A Delsarte–Yudin test of the axes through the 2-element subsets of 5 objects as a ground state of 1/(r² + 1) on ℝP³

N = 10 undirected axes in ℝ⁴ act as classical particles. Two at an angle θ have the distance r = sin θ. (As unit quaternions they are orientations of a rigid body, and θ is half the rotation angle.) The energy E sums 1/(r² + 1) over all 45 pairs, and E₀ is its minimum. The candidate is the axes through the vectors in ℝ⁵ with 2 entries 3 and 3 entries −2, normalized, in the hyperplane of zero sum.

Bounds are rounded outwards (lower ones down, upper ones up). Unlike other decimals, differences from a bound (also as percentages) use its printed value.

Each has squared length 30. Moving j of the positive entries, in C(2, j) C(3, j) ways, lowers the dot product by 25j, so the inner product of the unit vectors is 1 − (5/6)j. For axes these inner products are squared.

With t = cos²θ, a pair has f(t) = 1/(2 − t). The zonal polynomials of ℝP³ are P₁ = (4t − 1)/3, P₂ = (16t² − 12t + 1)/5, P₃ = (64t³ − 80t² + 24t − 1)/7, … Decimals are calculated from unrounded values, and then rounded.
t | partners n | f | P₁ | P₂ | P₃
1/36 | 6 | 36/71 | −8/27 | 11/81 | −41/729
4/9 | 3 | 9/14 | 7/27 | −19/81 | −377/5103
So E/N = ½ Σ n f = 4941/1988. The candidate's structure factors S_k = 1 + Σ n P_k are S₁ = 0, S₂ = 10/9, S₃ = 250/567, so it's a 1-design. Any configuration's S_k are sums of squares, and for h = Σ c_k P_k,
2E/N = 10c₀ − h(1) + Σ n (f − h) + Σ_(k≥1) c_k S_k.
A bound needs h ≤ f and c₁, c₂, … ≥ 0.

Interpolating f at its own 1/36, 1/36, 4/9, 4/9 gives Newton coefficients 36/71, 1296/5041, 5832/35287, 26244/247009, and h = 0.584965 + (292329/988036) P₁ + 0.0765496 P₂ + (6561/564592) P₃. It proves E₀/N ≥ 2.4403, and misses the candidate by (c₂S₂ + c₃S₃)/2 ≈ 0.0451.

With S₁ = 0 the 9 partners have the mean t = 1/6, so Jensen's inequality suggests a tangent there. At t = 1/6, f = 6/11 and f′ = 36/121, so the tangent is h = 69/121 + (27/121) P₁. The slack f − h = (36/121)(t − 1/6)²/(2 − t) is nonnegative on [0, 1). Hence E₀/N ≥ (10c₀ − h(1))/2 = (10 × 69/121 − 96/121)/2, and
2.4545 ≤ E₀/N ≤ 2.4855.

These bounds differ by 0.0310, which is 21% of the 0.151 saved over random positions. Of the slack, 28.3% comes from t = 1/36 and 71.7% from t = 4/9. The candidate is not a ground state: numerical descent reaches a verified E/N ≤ 2.4561, which is below the candidate's E/N by 0.0293, or 95% of the gap. So 2.4545 ≤ E₀/N ≤ 2.4561.